Lattice gas on the triangular bilayer, with V₁, V₁′, V₃ and V₄

The infinite triangular bilayer consists of the integer points (x, y, z) with z = 0 or 1, with metric R² = x² + xy + y² + z². Each site has an occupation n = 0 or 1, and H = Σ V nᵢnⱼ, counting each pair once, with couplings labelled by symmetry class.

class | R² | example | pairs per site
1 | 1 | (0,0,0) to (1,0,0), Δz = 0 | 3
1′ | 1 | (0,0,0) to (0,0,1), Δz = ±1 | 1/2
3 | 3 | (0,0,0) to (1,1,0) | 3
4 | 4 | (0,0,0) to (2,0,0), Δz = 0 | 3

Bound the least energy per site E₀ at each density θ from 0 to 1/2, for (V₁, V₁′, V₃, V₄) = (20, 19, 4, 3), (10, 9, 2, 1), (10, 2, 3, 10) and (6, 4, 2, 1).

With spatial averages θ = ⟨n⟩ and P = ⟨nᵢnⱼ⟩, the energy per site is E = 3V₁P₁ + (1/2)V₁′P₁′ + 3V₃P₃ + 3V₄P₄. An inequality that holds in every state of a small cluster can be averaged over all the cluster's symmetry images. That makes it a linear constraint on these moments in any configuration, periodic or not. Below, a, b, c, … are the values on a cluster's sites, in order, and brackets give the classes of their pairs. Coexisting domains of two structures attain the chord between their points (θ, E). Kanamori's method proves a chord to be E₀ by writing E minus the chord as a sum of nonnegative terms.

For (20, 19, 4, 3), E = 60P₁ + (19/2)P₁′ + 12P₃ + 9P₄. A search of periodic cells suggests these structures, with moments (θ, P₁, P₁′, P₃, P₄):
I: the empty lattice; (0, 0, 0, 0, 0); E = 0
II: particles only where 2x − y + z ≡ 0 mod 7 (14-site cell); (1/7, 0, 0, 0, 0); E = 0
III: particles only where x − y + 2z ≡ 0 mod 5 (10-site cell); (1/5, 0, 0, 1/15, 0); E = 4/5
IV: particles only where x − y + 2z ≡ 0 mod 4 (8-site cell); (1/4, 0, 0, 1/12, 1/12); E = 7/4
V: particles only where x − y − z ≡ 0 mod 3 (6-site cell); (1/3, 0, 0, 1/3, 0); E = 4
VI: particles only where x − y − z ≡ 0, 2 mod 5 (10-site cell); (2/5, 1/15, 0, 4/15, 2/15); E = 42/5
VII: particles only where x − y + 2z ≡ 0, 1 mod 4 (8-site cell); (1/2, 1/6, 0, 1/3, 1/6); E = 31/2

Chord I–II is exact, as E = 60P₁ + (19/2)P₁′ + 12P₃ + 9P₄ ≥ 0.
On the centred hexagon a (1,0,0), b (2,0,0), c (0,1,0), d (1,1,0), e (2,1,0), f (0,2,0), g (1,2,0) [ab, ac, ad, bd, be, cd, cf, de, df, dg, eg, fg in class 1; ae, af, bc, bg, cg, ef in 3; ag, bf, ce in 4], the integer N = a+b+c+d+e+f+g has ⟨N⟩ = 7θ and ⟨N²⟩ = 7θ + 24P₁ + 12P₃ + 6P₄, so (N−1)(N−2) ≥ 0 gives L₁ = 1 − 7θ + 12P₁ + 6P₃ + 3P₄ ≥ 0.
Chord II–III is exact, as E − (14θ − 2) = 2L₁ + 36P₁ + (19/2)P₁′ + 3P₄ ≥ 0.
On the 6-site cluster a (0,0,0), b (1,0,0), c (2,0,0), d (0,1,0), e (1,1,0), f (0,2,0) [ab, ad, bc, bd, be, ce, de, df, ef in 1; ae, bf, cd in 3; ac, af, cf in 4], N = a+b+c+d+e+f has ⟨N⟩ = 6θ and ⟨N²⟩ = 6θ + 18P₁ + 6P₃ + 6P₄, so (N−1)(N−2) ≥ 0 gives L₂ = 1 − 6θ + 9P₁ + 3P₃ + 3P₄ ≥ 0.
Chord III–IV is exact, as E − (19θ − 3) = L₁ + 2L₂ + 30P₁ + (19/2)P₁′ ≥ 0.
On a (0,0,0), b (1,0,0), c (2,0,0), d (0,1,0), e (1,1,0) [ab, ad, bc, bd, be, ce, de in 1; ae, cd in 3; ac in 4], N = a+b+c+d+e has ⟨N⟩ = 5θ and ⟨N²⟩ = 5θ + 14P₁ + 4P₃ + 2P₄, so (N−1)(N−2) ≥ 0 gives L₃ = 1 − 5θ + 7P₁ + 2P₃ + P₄ ≥ 0.
Chord IV–V is exact, as E − (27θ − 5) = 2L₂ + 3L₃ + 21P₁ + (19/2)P₁′ ≥ 0.
On (0,0,0), (1,0,0), (0,1,0) [all pairs in class 1], (a+b+c−1)(a+b+c−2) ≥ 0 gives L₄ = 1 − 3θ + 3P₁ ≥ 0.
On the rhombus a (0,0,0), b (1,0,0), c (0,1,0), d (1,1,0) [ab, ac, bc, bd, cd in 1; ad in 3], N = a+b+c+d has ⟨N⟩ = 4θ and ⟨N²⟩ = 4θ + 10P₁ + 2P₃, so (N−1)(N−2) ≥ 0 gives L₅ = 1 − 4θ + 5P₁ + P₃ ≥ 0.
On the sites of L₂, N = a+b+c+d+e+f has ⟨N⟩ = 6θ and ⟨N²⟩ = 6θ + 18P₁ + 6P₃ + 6P₄, so (N−2)(N−3) ≥ 0 gives L₆ = 1 − 4θ + 3P₁ + P₃ + P₄ ≥ 0.
Chord V–VI is exact, as E − (66θ − 18) = 6L₄ + 3L₅ + 9L₆ + (19/2)P₁′ ≥ 0.
On the sites of L₁, N = a+b+c+2d+e+f+g has ⟨N⟩ = 8θ and ⟨N²⟩ = 10θ + 36P₁ + 12P₃ + 6P₄, so (N−3)(N−4) ≥ 0 gives L₇ = 6 − 23θ + 18P₁ + 6P₃ + 3P₄ ≥ 0.
Chord VI–VII is exact, as E − (71θ − 20) = 8L₄ + 6L₆ + L₇ + (19/2)P₁′ ≥ 0.

So at chemical potential μ the ground state has θ = 1/7 for 0 < μ < 14, θ = 1/5 for 14 < μ < 19, θ = 1/4 for 19 < μ < 27, θ = 1/3 for 27 < μ < 66 and θ = 2/5 for 66 < μ < 71. A linear program at fixed θ also bounds E₀, starting from the range that the one-site moment leaves each term alone (Fréchet's inequalities). The table gives its bound at the θ of II, III, IV, V, VI and VII as larger clusters are admitted, and the worst gap there, relative to the 57/8 by which VII beats a random arrangement with the same θ, which has E = 181/8.

θ | 1/7 | 1/5 | 1/4 | 1/3 | 2/5 | 1/2 | gap
each term alone (Fréchet) | 0 | 0 | 0 | 0 | 0 | 0 | 218%
plus L on ≤ 3 sites | 0 | 0 | 0 | 0 | 4 | 10 | 77%
plus L on ≤ 4 sites | 0 | 0 | 0 | 4 | 36/5 | 12 | 49%
plus L on ≤ 5 sites | 0 | 0 | 3/2 | 4 | 36/5 | 12 | 49%
plus L on ≤ 6 sites | 0 | 3/5 | 7/4 | 4 | 42/5 | 15 | 7.0%
plus L on ≤ 7 sites | 0 | 4/5 | 7/4 | 4 | 42/5 | 31/2 | 0

For (10, 9, 2, 1), E = 30P₁ + (9/2)P₁′ + 6P₃ + 3P₄. The candidates are:
I: θ = 0, E = 0
II: θ = 1/7, E = 0
VIII: particles only at (0,0,0), (1,0,1), with periods (2,0,0), (0,2,0) (8-site cell); (1/4, 0, 0, 0, 1/4); E = 3/4
V: θ = 1/3, E = 2
VI: θ = 2/5, E = 4
IX: particles only where y + z ≡ 0 mod 2 (4-site cell); (1/2, 1/6, 0, 1/6, 1/2); E = 15/2

Chord I–II is exact, as E = 30P₁ + (9/2)P₁′ + 6P₃ + 3P₄ ≥ 0.
Chord II–VIII is exact, as E − (7θ − 1) = L₁ + 18P₁ + (9/2)P₁′ ≥ 0.
Chord VIII–V is exact, as E − (15θ − 3) = 3L₃ + 9P₁ + (9/2)P₁′ ≥ 0.
Chord V–VI is exact, as E − (30θ − 8) = 2L₄ + 3L₅ + 3L₆ + (9/2)P₁′ ≥ 0.
Chord VI–IX is exact, as E − (35θ − 10) = 4L₄ + L₇ + (9/2)P₁′ ≥ 0.
So θ = 1/7 for 0 < μ < 7, θ = 1/4 for 7 < μ < 15, θ = 1/3 for 15 < μ < 30 and θ = 2/5 for 30 < μ < 35. At θ = 1/2 the linear program's bound, with Fréchet's inequalities always kept, drops from 15/2 to 67/10 without L₄ and 7 without L₇. No other single L matters there.

For (10, 2, 3, 10), E = 30P₁ + P₁′ + 9P₃ + 30P₄. The candidates are:
I: θ = 0, E = 0
II: θ = 1/7, E = 0
III: θ = 1/5, E = 3/5
V: θ = 1/3, E = 3
VII: θ = 1/2, E = 13

Chord I–II is exact, as E = 30P₁ + P₁′ + 9P₃ + 30P₄ ≥ 0.
Chord II–III is exact, as E − ((21/2)θ − 3/2) = (3/2)L₁ + 12P₁ + P₁′ + (51/2)P₄ ≥ 0.
Chord III–V is exact, as E − (18θ − 3) = 3L₂ + 3P₁ + P₁′ + 21P₄ ≥ 0.
On (0,0,0), (2,0,0), (0,2,0) [all pairs in class 4], (a+b+c−1)(a+b+c−2) ≥ 0 gives L₈ = 1 − 3θ + 3P₄ ≥ 0.
Chord V–VII is exact, as E − (60θ − 17) = L₄ + 9L₆ + 7L₈ + P₁′ ≥ 0.
So θ = 1/7 for 0 < μ < 21/2, θ = 1/5 for 21/2 < μ < 18 and θ = 1/3 for 18 < μ < 60.

For (6, 4, 2, 1), E = 18P₁ + 2P₁′ + 6P₃ + 3P₄. The candidates are:
I: θ = 0, E = 0
II: θ = 1/7, E = 0
VIII: θ = 1/4, E = 3/4
X: particles only at (0,0,0), (3,0,0), (1,1,0), (1,2,0), (3,2,0), (2,3,0), (1,0,1), (2,0,1), (3,1,1), (0,2,1), (2,2,1), (0,3,1), with periods (4,0,0), (0,4,0) (32-site cell); (3/8, 1/16, 0, 3/16, 1/8); E = 21/8
IX: θ = 1/2, E = 11/2

Chord I–II is exact, as E = 18P₁ + 2P₁′ + 6P₃ + 3P₄ ≥ 0.
Chord II–VIII is exact, as E − (7θ − 1) = L₁ + 6P₁ + 2P₁′ ≥ 0.
On the sites of L₁, N = a+b+c+2d+e+f+g has ⟨N⟩ = 8θ and ⟨N²⟩ = 10θ + 36P₁ + 12P₃ + 6P₄, so (N−2)(N−3) ≥ 0 gives L₉ = 1 − 5θ + 6P₁ + 2P₃ + P₄ ≥ 0.
Chord VIII–X is exact, as E − (15θ − 3) = 3L₉ + 2P₁′ ≥ 0.
Chord X–IX is exact, as E − (23θ − 6) = L₇ + 2P₁′ ≥ 0.
So θ = 1/7 for 0 < μ < 7, θ = 1/4 for 7 < μ < 15 and θ = 3/8 for 15 < μ < 23. At θ = 1/2 the linear program's bound drops from 11/2 to 24/5 without L₇. No other single L matters there.

The searches whose results were kept took 0.06 s, with candidate clusters and inequalities already listed.